Bose–Hubbard model on the Kekulé honeycomb lattice at fixed chemical potential: moment bootstrap

Each site of the infinite Kekulé honeycomb lattice (disjoint hexagons, joined by link bonds) holds any number of bosons, n = b†b. A site has 2 hexagon bonds and 1 link bond.
H = −Σ_hexagon (b_i†b_j + h.c.) − ½ Σ_link (b_i†b_j + h.c.) + 5 Σ n_i(n_i − 1) − 7 Σ n_i.
Bound e, the lowest energy per site over all particle numbers.

Bounds and proved ranges are rounded outwards (lower ends down, upper ends up). Gaps come from the rounded bounds.

For a first lower bound, dropping (b_i − b_j)†(b_i − b_j) ≥ 0 from every bond leaves 5n(n − 1) − (19/2)n on each site. For n = 0, 1, 2, … this convex function starts 0, −19/2, −9, 3/2, so e ≥ −19/2.

Trial states give the upper bounds −7.611 from a mean-field product with ⟨n⟩ = 1.28 and |⟨b⟩| = 0.88; −7.707 from a product of clusters of 4 sites.

The bootstrap works with the moments of a large periodic lattice's ground state, which stays a ground state when averaged over the space group, complex conjugation and the global phase. Let 1 be a neighbour of site 0 across a hexagon bond and 2 be a neighbour across a link bond, and average over the choices. Then
e = −7⟨n⟩ + 5⟨b†²b²⟩ − 2⟨b₀†b₁⟩ − ½⟨b₀†b₂⟩.
Minimizing this under constraints that the ground state obeys gives a lower bound. For any operators O, the matrix ⟨O†O′⟩ is positive (positivity), and ⟨[H, O]⟩ = 0 (stationarity). As no O can lower the energy, the matrix G(O, O′) = ½⟨O†[H, O′] + O′†[H, O]⟩ is positive too (stability). For example,
G(b, b) = 7⟨n⟩ − 10⟨b†²b²⟩ + 2⟨b₀†b₁⟩ + ½⟨b₀†b₂⟩
G(b†, b†) = −7 + 13⟨n⟩ + 10⟨b†²b²⟩ − 2⟨b₀†b₁⟩ − ½⟨b₀†b₂⟩
G(n, n) = 2⟨b₀†b₁⟩ + ½⟨b₀†b₂⟩
G(b², b²) = 4⟨b†²b²⟩ − 20⟨b†³b³⟩ + 4⟨b₀†²b₀b₁⟩ + ⟨b₀†²b₀b₂⟩
G(b†b², b†b²) = −3⟨b†²b²⟩ − 23⟨b†³b³⟩ − 10⟨b†⁴b⁴⟩ + 4⟨b₀†²b₀b₁⟩ + ⟨b₀†²b₀b₂⟩ + 2⟨b₀†³b₀²b₁⟩ + ½⟨b₀†³b₀²b₂⟩
G(b†², b†²) = −8 + 104⟨n⟩ + 116⟨b†²b²⟩ + 20⟨b†³b³⟩ − 8⟨b₀†b₁⟩ − 2⟨b₀†b₂⟩ − 4⟨b₀†²b₀b₁⟩ − ⟨b₀†²b₀b₂⟩
G(b, b†b²) = −3⟨b†²b²⟩ − 10⟨b†³b³⟩ + 2⟨b₀†²b₀b₁⟩ + ½⟨b₀†²b₀b₂⟩

The first rung is positivity for the operators 1, b₀², b₀³, and b, b† and n on site 0 and its 3 neighbours. Later rungs add stationarity and stability, which grow with the moments in use, and these groups of operators with their adjoints (not counting any that the first rung has):
hops (6 operators): b_i†b_j, n_j on bonds at site 0
far (30 operators): b within three steps
two-step (18 operators): b_i†b_k for two-step paths that contain site 0
cubics (32 operators): b_i, n_i b_i, n_i b_j, b_i†b_j² on the hops' bonds
pairs (13 operators): b_i², b_i b_j there
quartics (19 operators): b_i†²b_i², b_i†²b_i b_j, n_i n_j there
integers: ⟨O†(n₀ − m)(n₀ − m − 1)O′⟩ is positive, for m = 0…3 and O of degree 2 or less
Each dual certificate is checked in interval arithmetic. Its residual is controlled by a priori bounds ⟨b†ᵏbᵏ⟩ ≤ 2.0, 1.9, 1.1, 0.56, … for k = 1, 2, …, which follow from G(bᵏ, bᵏ) ≥ 0.

Each row keeps the earlier constraints. Where there was a choice, the first column shows the gap that each candidate would leave, and the best was taken. Gaps to −7.707 are relative to the size of the best trial state's hopping energy, which is 1.99.
gap if added | added | moments | largest matrix | e ≥ | gap | seconds (other candidates excluded)
– | first rung | 11 | 5 | −10.513 | 141% | 0.03
– | stationarity and stability | 20 | 5 | −10.513 | 141% | 0.03
hops 36%, far 141%, two-step 93%, cubics 47%, pairs 141%, quartics 82%, integers 90% | hops | 79 | 11 | −8.415 | 36% | 0.05
far 36%, two-step 30%, cubics 31%, pairs 32%, quartics 19%, integers 36% | quartics | 178 | 30 | −8.083 | 19% | 0.1
far 19%, two-step 15%, cubics 18%, pairs 19%, integers 18% | two-step | 268 | 48 | −8.015 | 15% | 0.2
far 15%, cubics 15%, pairs 15%, integers 15% | integers | 283 | 48 | −8.001 | 15% | 0.3
far 14%, cubics 14%, pairs 15% | cubics | 478 | 48 | −7.987 | 14% | 0.7
far 12%, pairs 14% | far | 874 | 48 | −7.950 | 12% | 3
– | pairs | 874 | 48 | −7.950 | 12% | 3
The last rung has 128 stationarity equations. Its gap is 29% without stability, 21% without quartics, 17% without hops, 14% without cubics, 14% without far, 14% without two-step, 13% without integers and still 12% without stationarity or without pairs.

Some optimal moments of the first and last rungs follow. They are uncertified, and quantities at an optimum use their unrounded values. Extremizing a moment on the last rung, with the energy held below the best trial state's, proves a range for it. A dash marks a first-rung moment that isn't in e.
moment | first rung | last rung | proved range
⟨n⟩ | 1.45 | 1.28 | 1.08 to 1.45
⟨b†²b²⟩ | 0.65 | 0.64 | 0.24 to 0.98
⟨b₀†b₁⟩ | 1.45 | 0.88 | 0.53 to 1.07
⟨b₀†b₂⟩ | 1.45 | 0.80 | 0.16 to 1.04
⟨n₀n₁⟩ | – | 1.56 | 1.13 to 1.99
⟨b†³b³⟩ | – | 0.05 | 0.003 to 0.12
At the last optimum, G(b, b†b²)² ≤ G(b, b) G(b†b², b†b²) reads 0.488² ≤ 4.76 × 1.02. The density is strictly between 1 and 2, which excludes a Mott insulator of integer filling. In all, −7.950 ≤ e ≤ −7.707. Fitted to the last rung's moments, the operator A ≈ b₀ + 2.12n₀b₀ − 0.87 Σ_hexagon b_j − 0.43 Σ_link b_j + 0.19n₀ Σ_hexagon b_j + 0.14n₀ Σ_link b_j − 0.72 Σ_hexagon n_j b_j − 0.045 Σ_link n_j b_j has ⟨A†A⟩ = 0.013 before rounding, against 1.3 for its first term alone, so its square is a nearly tight constraint.

With stationarity, stability, hops, quartics and two-step added, at other chemical potentials:
coefficient of Σ n | e ≥ | trial state's e | ⟨n⟩
−2 | −2.74 | −2.40 | 0.65 to 1.06
−9/2 | −5.14 | −4.89 | 0.86 to 1.24
−19/2 | −11.69 | −11.27 | 1.30 to 1.83
−12 | −16.07 | −15.57 | 1.56 to 2.08